A two-dimensional donor in a disc with a magnetic field: Temple and Lehmann bounds

In effective atomic units, H = ½(−i∇ + A)² − 2/r acts in the 2D continuum region r < 3, with ψ = 0 at r = 3. The vector potential A_φ = 0.25r describes a uniform field B = 0.5. States go as e^(imφ). Enclose E, the second level with m = −1. Levels are counted within that sector.

Bounds, including intermediate ones, are rounded outwards (lower ones down, upper ones up). Gaps and percentages come from the printed numbers.

If E < ρ ≤ E₃, the third level, then (H − E)(H − ρ) ≥ 0. That gives Temple's E ≥ ⟨H⟩ − variance/(ρ − ⟨H⟩) whenever ⟨H⟩ < ρ. Here ½(m/r + A_φ)² = 0.5/r² − 0.25 + 0.03125r². The terms −0.25 + 0.03125r² are at least −0.25. Removing the wall at r = 3 lowers every level, to the Coulomb level n = 1 + 5/2 = 7/2, so E₃ ≥ −2²/(2·3.5²) − 0.25 ≥ −0.4133. A share 0.39 of the kinetic energy holds −2/r above its level n = 3/2, −(8/9)/0.39. The other 0.61 sees the empty cavity, whose third level exceeds 5.749, so E₃ ≥ 0.61·5.749 − (8/9)/0.39 − 0.25 ≥ 0.9776. The tangent 2/r ≤ (15/32)/r² + 32/15 turns the empty cavity's Bessel order 1 into 1/4. That function's third positive zero exceeds 9.042, so E₃ ≥ 9.042²/18 − 32/15 − 0.25 ≥ 2.158. Rounding down, take ρ = 2.1.

Put r = 3x and write the radial function as r f(x). On 0 < x < 1,
  Hf = [−16x f″ − 48f′ − (192 + 72x − 81x³)f]/(288x).
The measure is x³ dx, and f needs f(1) = 0. The first three basis functions are
  f₁ = 1 − x,  Hf₁ = −(1/2)/x + 5/12 + (1/4)x + (9/32)x² − (9/32)x³
  f₂ = x − x²,  Hf₂ = −(1/6)/x − 2/9 + (5/12)x + (1/4)x² + (9/32)x³ − (9/32)x⁴
  f₃ = x² − x³,  Hf₃ = −4/9 + (1/6)x + (5/12)x² + (1/4)x³ + (9/32)x⁴ − (9/32)x⁵
i, j | ⟨fᵢ, fⱼ⟩ | ⟨fᵢ, Hfⱼ⟩ | ⟨Hfᵢ, Hfⱼ⟩
1, 1 | 1/60 | −97/8960 | 9307/516096
1, 2 | 1/105 | −163/40320 | 25693/2128896
2, 2 | 1/168 | −139/241920 | 51871/4730880
1, 3 | 1/168 | −121/80640 | 83899/8515584
2, 3 | 1/252 | 211/332640 | 267491/23721984
3, 3 | 1/360 | 1843/1330560 | ≈0.0131036673

The 2×2 secular equation 55296ε² − 19424ε − 65827 = 0 has roots −0.92948 and 1.2808 (rounded up), so E ≤ 1.2808. Lehmann's vector, which maximizes the Temple bound, is near
  f = f₁ + f₂ = 1 − x²,
  Hf = −(2/3)/x + 7/36 + (2/3)x + (17/32)x² − (9/32)x⁴,
with ⟨H⟩ = −2357/5040 ≈ −0.468 and variance 1.057. Subtracting 1.057/2.568 ≈ 0.412 gives E ≥ −0.880.
The 3×3 secular equation ε³ − 4.55682ε² − 1.95650ε + 3.60799 ≈ 0 has roots −1.0007, 0.74990 and 4.8077 (rounded up), so E ≤ 0.74990. Lehmann's vector is near
  f = 4f₁ − 12f₂ + 7f₃ = 4 − 16x + 19x² − 7x³,
  Hf = 11/9 − (17/6)x + (25/24)x² − (11/4)x³ + (171/32)x⁴ − (63/32)x⁵,
with ⟨H⟩ = 12535/16368 ≈ 0.76582 and variance 0.08328. Subtracting 0.08328/1.334 ≈ 0.06243 gives E ≥ 0.7033.

More polynomials close the gap, which is given relative to Δ = E₃ − E ≈ 2.80:
functions | Ritz upper | Temple with Ritz's vector | Lehmann lower | gap/Δ | seconds
2 | 1.3 | −3.8 | −0.9 | 0.79 | 0.002
3 | 0.750 | 0.608 | 0.709 | 0.015 | 0.003
4 | 0.743 | 0.718 | 0.727 | 0.0057 | 0.006
5 | 0.7415 | 0.7387 | 0.7403 | 4.3e-4 | 0.006
7 | 0.7413557 | 0.7413481 | 0.7413524 | 1.2e-6 | 0.01
9 | 0.7413555407 | 0.7413555341 | 0.7413555381 | 9.3e-10 | 0.01

The lower bound that each floor gives, with three functions (the last is min Hψ/ψ for a polynomial with two nodes):
floor | ρ | Lehmann
free atom | −0.4133 | no bound
shared kinetic energy | 0.9776 | 0.4343
inverse-square tangent | 2.158 | 0.7115
local energy | 3.54 | 0.7390
At ρ = 2.1, raising the lower bound from 0.709 to 0.7413555381 closes 79% of the 3-function gap.

Local-energy bounds on the same level with ∂ψ/∂r = −σψ at r = 3:
σ | lower | upper
0 | −0.2157 | −0.2156
0.3 | −0.0812 | −0.0811
3 | 0.4303 | 0.4304
∞ (ψ = 0) | 0.7413 | 0.7414
The level crosses zero between σ = 0.3 and 3.